A characteristic polynomial for Rydberg atoms with blockade on a square pyramid

The bonds ⟨ij⟩ are 1–2, 1–4, 1–5, 2–3, 2–5, 3–4, 3–5, 4–5. Each atom is 0 or 1 (excited, at energy δ), and bonded atoms are never both excited. Each allowed flip has amplitude −g. Enclose the lowest eigenvalue E₀ for
  (a) g = 1; δ = 4
  (b) g = 1; δ = 0
  (c) g = 1; δ = −1
  (d) g = 3 on site 5 and 1 elsewhere; δ = 1

Bounds are rounded outwards (lower ones down, upper ones up). Percentages come from the rounded numbers as printed.

(a) No off-diagonal element is positive, so by Perron–Frobenius some ground state is nonnegative and has every symmetry. Up to the site permutations (1 2 3 4) and (1 3), the amplitudes (with their weights) are ψ₁ on 00000 (1), ψ₂ on 10000 (4), ψ₃ on 00001 (1), ψ₄ on 10100 (2). The weight w counts the configurations that share an amplitude. H is symmetric for the squared norm Σ wψ², and ⟨H⟩ = Σ wψ(Hψ)/Σ wψ². On the amplitudes, H acts as
  (Hψ)₁ = −4ψ₂ − ψ₃
  (Hψ)₂ = −ψ₁ + 4ψ₂ − ψ₄
  (Hψ)₃ = −ψ₁ + 4ψ₃
  (Hψ)₄ = −2ψ₂ + 8ψ₄
The sums of the principal minors, size by size, are 4 + 4 + 8 = 16; −4 − 1 + 16 + 30 + 32 = 73; −20 − 32 − 8 + 120 = 60; −158. So q(x) = det(x − H) = x⁴ − 16x³ + 73x² − 60x − 158.

Expand about a whole number just below the spectrum: q(−2 + u) = u⁴ − 24u³ + 193u² − 576u + 398. The roots u are real because H is Hermitian, and positive because the signs alternate. With cₖ the coefficient of uᵏ, Σ 1/u = −c₁/c₀ and Σ 1/u² = (c₁² − 2c₀c₂)/c₀², and each sum exceeds the term of the lowest root. Σ 1/u = 288/199 gives E₀ ≥ −1.3091 (Newton's step), and Σ 1/u² = (576² − 2·398·193)/398² gives E₀ ≥ −2 + 398/√178148 ≥ −1.0571. The quotient of the sums is a weighted mean of the roots, so E₀ ≤ −2 + 576·398/178148 ≤ −0.7131. The trial state ψ = (5, 1, 1, 0) has Hψ = (−5, −1, −1, −2) and ⟨H⟩ = (−25 − 4 − 1)/(25 + 4 + 1) = −1.

Hence −1.0571 ≤ E₀ ≤ −1, a gap of 5.7% of the trial energy's depth below the best unsymmetrized configuration (at 0). Numerically (uncertified) E₀ ≈ −1.0305, so the upper bound has 53% of the slack.

(b) Now
  (Hψ)₁ = −4ψ₂ − ψ₃
  (Hψ)₂ = −ψ₁ − ψ₄
  (Hψ)₃ = −ψ₁
  (Hψ)₄ = −2ψ₂
The minors add to 0; −4 − 1 − 2 = −7; 0; 2. So q(x) = x⁴ − 7x² + 2.

Now q(−3 + u) = u⁴ − 12u³ + 47u² − 66u + 20. Σ 1/u = 33/10 gives E₀ ≥ −2.6970, and Σ 1/u² = (66² − 2·20·47)/20² gives E₀ ≥ −3 + 20/√2476 ≥ −2.5981. Their quotient gives E₀ ≤ −3 + 66·20/2476 ≤ −2.4668. The trial state ψ = (7, 4, 3, 3) has Hψ = (−19, −10, −7, −8) and ⟨H⟩ = (−133 − 160 − 21 − 48)/(49 + 64 + 9 + 18) = −181/70 ≤ −2.5857.

Hence −2.5981 ≤ E₀ ≤ −2.5857, a gap of 0.48% of the trial energy's depth below the best unsymmetrized configuration (at 0). Numerically E₀ ≈ −2.5887, so the lower bound has 76% of the slack.

(c) Now
  (Hψ)₁ = −4ψ₂ − ψ₃
  (Hψ)₂ = −ψ₁ − ψ₂ − ψ₄
  (Hψ)₃ = −ψ₁ − ψ₃
  (Hψ)₄ = −2ψ₂ − 2ψ₄
The minors add to −1 − 1 − 2 = −4; −4 − 1 + 1 + 2 = −2; 5 + 8 + 2 = 15; −8. So q(x) = x⁴ + 4x³ − 2x² − 15x − 8.

Now q(−4 + u) = u⁴ − 12u³ + 46u² − 63u + 20. Σ 1/u = 63/20 gives E₀ ≥ −3.6826, and Σ 1/u² = (63² − 2·20·46)/20² gives E₀ ≥ −4 + 20/√2129 ≥ −3.5666. Their quotient gives E₀ ≤ −4 + 63·20/2129 ≤ −3.4081. The trial state ψ = (5, 4, 2, 5) has Hψ = (−18, −14, −7, −18) and ⟨H⟩ = (−90 − 224 − 14 − 180)/(25 + 64 + 4 + 50) = −508/143 ≤ −3.5524.

Hence −3.5666 ≤ E₀ ≤ −3.5524, a gap of 0.91% of the trial energy's depth below the best unsymmetrized configuration (at −2). Numerically E₀ ≈ −3.5531, so the lower bound has 95% of the slack.

(d) Now
  (Hψ)₁ = −4ψ₂ − 3ψ₃
  (Hψ)₂ = −ψ₁ + ψ₂ − ψ₄
  (Hψ)₃ = −3ψ₁ + ψ₃
  (Hψ)₄ = −2ψ₂ + 2ψ₄
The minors add to 1 + 1 + 2 = 4; −4 − 9 + 1 + 2 = −10; −13 − 8 − 18 = −39; −8. So q(x) = x⁴ − 4x³ − 10x² + 39x − 8.

Now q(−4 + u) = u⁴ − 20u³ + 134u² − 329u + 188. Σ 1/u = 7/4 gives E₀ ≥ −3.4286, and Σ 1/u² = (329² − 2·188·134)/188² gives E₀ ≥ −4 + 188/√57857 ≥ −3.2185. Their quotient gives E₀ ≤ −4 + 329·188/57857 ≤ −2.9309. The trial state ψ = (11, 3, 8, 1) has Hψ = (−36, −9, −25, −4) and ⟨H⟩ = (−396 − 108 − 200 − 8)/(121 + 36 + 64 + 2) = −712/223 ≤ −3.1928.

Hence −3.2185 ≤ E₀ ≤ −3.1928, a gap of 0.80% of the trial energy's depth below the best unsymmetrized configuration (at 0). Numerically E₀ ≈ −3.1952, so the lower bound has 91% of the slack.